Uncertainty principles compared for a Coulomb potential with a 1/r⁴ core in four dimensions

(a) A particle in four dimensions has H = −∇² + V with V = 2/r⁴ − 4/r (ħ²/2m = 1). E₀ is its lowest energy. Find which inequalities for the kinetic energy T bound E₀, and how well.
(b) As in (a), with V = 2/r⁴ − 8/r.
(c) As in (a), with V = 2/r⁴ − 12/r.

Bounds are rounded outwards (lower ones down, upper ones up). Gaps and percentages come from the rounded numbers as printed.

(a) The ground state has no node, so work among radial states. Here ∇²ψ = ψ″ + 3ψ′/r, with weight r³.

The radial field r^q has divergence (q + 3)r^(q − 1), so Cauchy–Schwarz gives 4T⟨r^(2q)⟩ ≥ (q + 3)²⟨r^(q − 1)⟩². The power means ⟨r^k⟩^(1/k) grow with k.

Hardy, q = −1. T ≥ ⟨1/r²⟩, so H ≥ U = −4/r + 1/r² + 2/r⁴, and
  r⁴(U + 11/6) = 11r⁴/6 − 4r³ + r² + 2 = (11/6)(r² − 12r/11 − 1/2)² + (43/66)(r − 66/43)² + 7/1032 ≥ 0
gives E₀ ≥ −11/6 > −1.834.

Coulomb, q = 0. With s = 1/⟨1/r⟩, T ≥ 9/(4s²), while ⟨1/r⟩ = 1/s and ⟨1/r⁴⟩ ≥ 1/s⁴. So ⟨H⟩ ≥ F = −4/s + 9/(4s²) + 2/s⁴, and
  s⁴(F + 66/49) = 66s⁴/49 − 4s³ + 9s²/4 + 2 = (s − 7/4)²(66s²/49 + 5s/7 + 5/8) + 11/128 ≥ 0
gives E₀ ≥ −66/49 > −1.347.

Heisenberg, q = 1. With s = √⟨r²⟩, T ≥ 4/s². But ⟨1/r⟩ ≥ 1/s points the wrong way for −4/r, so the minimum of −4/s + 4/s² + 2/s⁴, about −0.9123, is not shown to be a bound. Numerically it lies above E₀.

Upper bound. The mean energy of any trial state is at least E₀. Take ψ = φ = r² e^(−3r/2), so that ψ′/φ = 2/r − 3/2. Averaging over the normalized φ², ⟨rⁿ⁺¹⟩/⟨rⁿ⟩ = (n + 8)/3, so ⟨1/r⁴⟩ = 27/280, ⟨1/r²⟩ = 3/14 and ⟨1/r⟩ = 3/7. Then
  kinetic = ⟨9/4 − 6/r + 4/r²⟩ = 9/4 − 18/7 + 6/7 = 15/28
  potential = ⟨−4/r + 2/r⁴⟩ = −12/7 + 27/140 = −213/140
and E₀ ≤ 15/28 − 213/140 = −69/70 < −0.985.

So −1.347 ≤ E₀ ≤ −0.985, a gap of 36% of the binding energy. Numerically (uncertified) E₀ ≈ −1.0003. On the same scale the lower bounds −1.834 and −1.347 miss it by 83% and 35%, and the upper by 1.5%.

(b) Hardy, q = −1. T ≥ ⟨1/r²⟩, so H ≥ U = −8/r + 1/r² + 2/r⁴, and
  r⁴(U + 51/10) = 51r⁴/10 − 8r³ + r² + 2 = (51/10)(r² − 40r/51 − 1/3)² + (322/255)(r − 170/161)² + 41/1610 ≥ 0
gives E₀ ≥ −51/10 = −5.1.

Coulomb, q = 0. With s = 1/⟨1/r⟩, T ≥ 9/(4s²), while ⟨1/r⟩ = 1/s and ⟨1/r⁴⟩ ≥ 1/s⁴. So ⟨H⟩ ≥ F = −8/s + 9/(4s²) + 2/s⁴, and
  s⁴(F + 25/6) = 25s⁴/6 − 8s³ + 9s²/4 + 2 = s(s − 6/5)²(25s/6 + 2) + (21/20)(s − 48/35)² + 22/875 ≥ 0
gives E₀ ≥ −25/6 > −4.167.

Heisenberg, q = 1. With s = √⟨r²⟩, T ≥ 4/s². But ⟨1/r⟩ ≥ 1/s points the wrong way for −8/r, so the minimum of −8/s + 4/s² + 2/s⁴, about −3.163, is not shown to be a bound.

Upper bound. Take ψ = φ = r^(5/2) e^(−5r/2), so that ψ′/φ = 5/(2r) − 5/2. Averaging over the normalized φ², ⟨rⁿ⁺¹⟩/⟨rⁿ⟩ = (n + 9)/5, so ⟨1/r⁴⟩ = 125/336, ⟨1/r²⟩ = 25/56 and ⟨1/r⟩ = 5/8. Then
  kinetic = ⟨25/4 − 25/(2r) + 25/(4r²)⟩ = 25/4 − 125/16 + 625/224 = 275/224
  potential = ⟨−8/r + 2/r⁴⟩ = −5 + 125/168 = −715/168
and E₀ ≤ 275/224 − 715/168 = −2035/672 < −3.028.

So −4.167 ≤ E₀ ≤ −3.028, a gap of 39% of the zero-point energy (2.94). Numerically (uncertified) E₀ ≈ −3.0605. On the same scale the lower bounds −5.100 and −4.167 miss it by 69% and 38%, and the upper by 1.1%.

(c) Hardy, q = −1. T ≥ ⟨1/r²⟩, so H ≥ U = −12/r + 1/r² + 2/r⁴, and
  r⁴(U + 73/8) = 73r⁴/8 − 12r³ + r² + 2 = (73/8)(r² − 48r/73 − 1/4)² + (96/61)(r − 61/64)² + 3101r²/71248 ≥ 0
gives E₀ ≥ −73/8 > −9.13.

Coulomb, q = 0. With s = 1/⟨1/r⟩, T ≥ 9/(4s²), while ⟨1/r⟩ = 1/s and ⟨1/r⁴⟩ ≥ 1/s⁴. So ⟨H⟩ ≥ F = −12/s + 9/(4s²) + 2/s⁴, and
  s⁴(F + 39/5) = 39s⁴/5 − 12s³ + 9s²/4 + 2 = (s − 1)²(39s²/5 + 18s/5 + 6/5) + (9/20)(s − 4/3)² ≥ 0
gives E₀ ≥ −39/5 = −7.8.

Heisenberg, q = 1. With s = √⟨r²⟩, T ≥ 4/s². But ⟨1/r⟩ ≥ 1/s points the wrong way for −12/r, so the minimum of −12/s + 4/s² + 2/s⁴, about −6.268, is not shown to be a bound.

Upper bound. Take ψ = φ = r^(7/2) e^(−15r/4), so that ψ′/φ = 7/(2r) − 15/4. Averaging over the normalized φ², ⟨rⁿ⁺¹⟩/⟨rⁿ⟩ = 2(n + 11)/15, so ⟨1/r⁴⟩ = 1125/1792, ⟨1/r²⟩ = 5/8 and ⟨1/r⟩ = 3/4. Then
  kinetic = ⟨225/16 − 105/(4r) + 49/(4r²)⟩ = 225/16 − 315/16 + 245/32 = 65/32
  potential = ⟨−12/r + 2/r⁴⟩ = −9 + 1125/896 = −6939/896
and E₀ ≤ 65/32 − 6939/896 = −5119/896 < −5.71.

So −7.80 ≤ E₀ ≤ −5.71, a gap of 46% of the zero-point energy (4.54). Numerically (uncertified) E₀ ≈ −5.767. On the same scale the lower bounds −9.13 and −7.80 miss it by 74% and 45%, and the upper by 1.3%.